Josephson array at offset charge 1/2 on the diamond lattice: moment bootstrap

On the infinite diamond lattice, each site has a phase θ and an integer charge n = −i∂/∂θ. A site has 4 neighbours. With ν = n − 1/2 and θ_ij = θ_i − θ_j,
H = ½ Σ ν_i² − 0.1 Σ_⟨ij⟩ cos θ_ij.
Bound the ground-state energy per site, e.

Bounds and proved ranges are rounded outwards (lower ends down, upper ends up). Gaps come from the rounded bounds.

A first lower bound is an uncertainty relation. Let C + iS = 0.1 Σ_j exp i(θ − θ_j) around a site, so that C² + S² ≤ 0.16. For A = ν − i(3/4)S, A†A ≥ 0 reads ν² ≥ ¾C − (9/16)S². A site's energy is at least ½ν² − ½C ≥ (9/32)C² − (1/8)C − 0.045, so e ≥ −53/900. Using instead ν² ≥ 1/4 and C ≤ 0.4 gives −0.075.

Trial states give the upper bounds 0.0643 from a mean-field product with ⟨n⟩ = 0.50 and |⟨exp iθ⟩| = 0.60; 0.0623 from a product of clusters of 4 sites.

The bootstrap works with the moments of a large periodic lattice's ground state, which stays a ground state when averaged over the space group, complex conjugation, the global phase and (θ, ν) → (−θ, −ν). Let 1 be a neighbour of site 0, with a prime for another such neighbour, and average over the choices. Products are Weyl-ordered. Then
e = ½⟨ν²⟩ − 0.2⟨cos(θ₀ − θ₁)⟩.
Minimizing this under constraints that the ground state obeys gives a lower bound. For any operators O, the matrix ⟨O†O′⟩ is positive (positivity), and ⟨[H, O]⟩ = 0 (stationarity). As no O can lower the energy, the matrix G(O, O′) = ½⟨O†[H, O′] + O′†[H, O]⟩ is positive too (stability). For example,
⟨[H, ν₀ exp i(θ₀ − θ₁)]⟩ = −0.05 − 0.15⟨cos(θ₁ − θ₁′)⟩ − ⟨ν₀ν₁ cos(θ₀ − θ₁)⟩ + ⟨ν₀² cos(θ₀ − θ₁)⟩ + 0.05⟨cos(2θ₀ − 2θ₁)⟩ + 0.15⟨cos(2θ₀ − θ₁ − θ₁′)⟩ = 0
G(ν, ν) = 0.2⟨cos(θ₀ − θ₁)⟩
G(exp(iθ), exp(iθ)) = 1/2
G(ν exp(iθ), ν exp(iθ)) = 1/8 + (3/2)⟨ν²⟩ + 0.2⟨cos(θ₀ − θ₁)⟩
G(exp(iθ), ν exp(iθ)) = 1/4 + ⟨ν²⟩

The first rung is positivity for the operators 1, ν₀, and ν_j and exp ±iθ_0j for the 4 neighbours j of site 0. Later rungs add stationarity and stability, which grow with the moments in use, and these groups of operators (not counting any that the first rung has):
phases (17 operators): exp iθ within two steps
far (36 operators): ν and exp iθ_ij on bonds with an end within one step
two-step (36 operators): exp iθ_ik for two-step paths ijk that contain site 0
doubles (44 operators): exp 2iθ_ij on bonds at site 0, and exp ±i(θ_ji + θ_jk) for paths ijk that contain site 0
kicks (26 operators): exp iθ_i times 1, ν_i, ν_j or exp iθ_ij on the same bonds
currents (16 operators): ν_i exp ±iθ_ij there
integers: ⟨O†N(N − 1)O′⟩ is positive for phase factors O, as N = n₀ or n₀ + n_j is a whole number
Each dual certificate is checked in interval arithmetic. Its residual is controlled by a priori bounds from ⟨ν²⟩ ≤ 0.66, which holds because e is at most the energy of n = 0.

Each row keeps the earlier constraints. Where there was a choice, the first column shows the gap that each candidate would leave, and the best was taken. Gaps to 0.0623 are relative to the best trial state's gain over the state n = 0, which is 1/8 − 0.0623 = 0.0627.
gap if added | added | moments | largest matrix | e ≥ | gap | seconds (other candidates excluded)
– | first rung | 7 | 14 | −0.0423 | 167% | 0.02
phases 167%, far 161%, two-step 146%, doubles 142%, kicks 128%, currents 128%, integers 98%, stationarity 167%, stability 167% | integers | 25 | 14 | 0.0009 | 98% | 0.02
phases 98%, far 91%, two-step 83%, doubles 75%, kicks 44%, currents 44%, stationarity 97%, stability 98% | currents | 28 | 30 | 0.0350 | 44% | 0.02
phases 37%, far 35%, two-step 27%, doubles 38%, kicks 37%, stationarity 44%, stability 42% | two-step | 80 | 66 | 0.0452 | 27% | 0.07
phases 27%, far 26%, doubles 27%, kicks 27%, stationarity 27%, stability 27% | far | 112 | 102 | 0.0459 | 26% | 0.2
phases 26%, doubles 25%, kicks 26%, stationarity 25%, stability 26% | doubles | 183 | 146 | 0.0465 | 25% | 0.4
phases 25%, kicks 25%, stationarity 24%, stability 24% | stationarity | 183 | 146 | 0.0473 | 24% | 0.4
phases 24%, kicks 24%, stability 23% | stability | 246 | 146 | 0.0476 | 23% | 0.7
phases 23%, kicks 23% | phases | 246 | 146 | 0.0476 | 23% | 0.9
– | kicks | 254 | 146 | 0.0476 | 23% | 1
The last rung has 24 stationarity equations. Its gap is 119% without integers, 28% without currents, 26% without far, 25% without two-step, 25% without doubles, 24% without stability, 24% without stationarity and still 23% without kicks or without phases.

Some optimal moments of the first and last rungs follow. They are uncertified, and quantities at an optimum use their unrounded values. Extremizing a moment on the last rung, with the energy held below the best trial state's, proves a range for it. A dash marks a first-rung moment that isn't in e.
moment | first rung | last rung | proved range
⟨ν²⟩ | 0.064 | 0.266 | 0.254 to 0.313
⟨cos(θ₀ − θ₁)⟩ | 0.37 | 0.43 | 0.32 to 0.47
⟨ν₀ν₁⟩ | – | −0.04 | −0.14 to 0.08
⟨cos(2θ₀ − 2θ₁)⟩ | – | 0.01 | −0.04 to 0.08
At the last optimum, G(exp(iθ), ν exp(iθ))² ≤ G(exp(iθ), exp(iθ)) G(ν exp(iθ), ν exp(iθ)) reads 0.516² ≤ 0.500 × 0.610. In all, 0.0476 ≤ e ≤ 0.0623.

With integers, currents, two-step, far and doubles added, at other Josephson couplings:
factor | e ≥ | trial state's e | ⟨ν²⟩
1/4 | 0.1072 | 0.1115 | 0.249 to 0.267
1/2 | 0.0882 | 0.0965 | 0.249 to 0.290
2 | −0.051 | −0.021 | 0.25 to 0.47
4 | −0.279 | −0.231 | 0.28 to 0.72